A spin glass with unequal bonds on the square lattice, repeating every 24 sites

The infinite square lattice consists of the integer points (x, y), with metric R² = x² + y². Spins σ = ±1 have H = −Σ J σσ′, with bonds on the pairs at R² = 1. The couplings have periods (6,0) and (0,4). Counting x from 0 along each row, the rows y = 0 to 3 of a cell are abcdef, ghijkl, mnopqr, stuvwx. Two letters name a bond, which may cross into the next cell. Unless listed, J = 1.

Sample 1: J = −1 on ag, qw, rx, vw; J = 2 on ab, cd, fl, gh, kq, mn, no, qr, sx; J = −3 on dj, jp; J = 3 on as, hi, ij, kl, pq, tu.
Sample 2: J = −1 on ms, qw, uv; J = −2 on gh, io; J = 2 on as, cu, ew, kq, rx, sx; J = −3 on ag; J = 3 on ci, de, gl, no, ou, st, wx.
Sample 3: J = −1 on jk, ms, qw; J = −2 on ag, hn, op, qr; J = 2 on ci, dv, ef, ew, ij, kl, lr, ou, sx, uv; J = −3 on gh, pv; J = 3 on ek, fl, fx, io, no, rx.
Sample 4: J = −1 on bh, de, gl, jp, nt, ou, qw, uv; J = −2 on af, ci, jk, kl; J = 2 on cd, ef, fl, ij, lr, pv; J = −3 on fx, gh, kq; J = 3 on ag, bt, hi, ms, pq, vw.

Bound each sample's ground-state energy per cell, E₀, over all configurations of the infinite lattice.

Per cell, E = −S + 2W, where S is the sum of the strengths |J|, and W is that sum over the broken (positive) terms. A loop with a negative product of J is frustrated: it must break a bond. If such loops are weighted so that those through each term add to at most its strength, their total weight is at most W. Those tried here repeat no letter, and loops must close in the infinite lattice.

Sample 1 has S = 73. Its shortest candidates have 4 terms (abhg, aflg, cdji, dekj, dewv, ijpo, jkqp, mrxs), and the best weights give W ≥ 6. Breaking ag, ci, de, io, jk, mr in every cell would pay for these, but gives bcdjih no break. Allowing up to 6, 8 terms (28, 114 candidates) gives 15/2, 8.
The certificate puts weight 1 on abhg, cdji, dewv, jkqp, glrxsm, hijpon, ijpvuo, mntsxwqr. So E₀ ≥ −73 + 2·8 = −57.
Setting σ = +1 only on j breaks ag, ij, jk, qw, rx, vw, so W = 8 and E₀ = −57. The shortest loops proved 75% of W. A ground state can break terms with spare strength only at zero density, and here these are ab, af, as, bc, bt, cd, cu, dj, ef, ek, fl, fx, gh, hi, kl, kq, mn, no, pq, qr, tu.

Sample 2 has S = 72. Its shortest candidates have 4 terms (aflg, cdvu, ghnm, hion, ijpo, mnts, mrxs, opvu, pqwv, qrxw), and the best weights give W ≥ 6. Breaking af, cd, hn, ms, op, qw in every cell would pay for these, but gives aglfxs no break. Allowing up to 6, 8, 10 terms (32, 114, 456 candidates) gives 7, 15/2, 8.
The certificate puts weight 1 on cdvu, hion, ijpo, mnts, pqwv, aglfxs, aglkewxs, afedjkqrmg. So E₀ ≥ −72 + 2·8 = −56.
Setting σ = −1 only on g, l, m, n, o, r, s, t, u, w, x, and reversing all spins with each step of (0,4), breaks dv, fl, hn, kl, ms, op, qr, vw, so W = 8 and E₀ = −56. The shortest loops proved 75% of W. Strength is spare on ab, bc, bh, bt, ci, cu, de, ew, gh, gl, kq, lr, no, ou, rx, st, tu, wx.

Sample 3 has S = 78. Its shortest candidates have 4 terms (aflg, dekj, hion, ijpo, jkqp, klrq, mnts, mrxs), and the best weights give W ≥ 6. Breaking af, de, hi, jp, kq, ms in every cell would pay for these, but gives aglfxs no break. Allowing up to 6 terms (30 candidates) gives 8.
The certificate puts weight 1 on dekj, hion, ijpo, klrq, mnts, aglfxs, aflrmg, bcionh. So E₀ ≥ −78 + 2·8 = −62.
Setting σ = +1 only on g, m, p, q breaks gl, hn, jk, jp, kq, mn, mr, so W = 8 and E₀ = −62. The shortest loops proved 75% of W.

Sample 4 has S = 76. Its shortest candidates have 4 terms (cdji, cdvu, dewv, eflk, efxw, ghnm, glrm, ijpo, jkqp, mnts, pqwv, qrxw), and the best weights give W ≥ 8. Breaking cu, dj, ek, ew, gm, jp, mn, qw in every cell would pay for these, but gives bcdvut no break. Allowing up to 6, 8 terms (36, 110 candidates) gives 8, 9.
The certificate puts weight 1 on cdji, cdvu, eflk, efxw, jkqp, pqwv, aflrmg, abtuonms, ghntsxrl. So E₀ ≥ −76 + 2·9 = −58.
Setting σ = +1 only on a, b, c, d, g, k, m, s, t, u, x breaks dj, dv, ek, jp, mn, mr, qw, rx, wx, so W = 9 and E₀ = −58. The shortest loops proved 89% of W. Strength is spare on af, ag, bc, bh, bt, ci, de, fx, gh, hi, ij, io, jk, kl, kq, ms, op, pq, pv, qr, vw.

All this took 0.3 s, with the cell's loops already listed.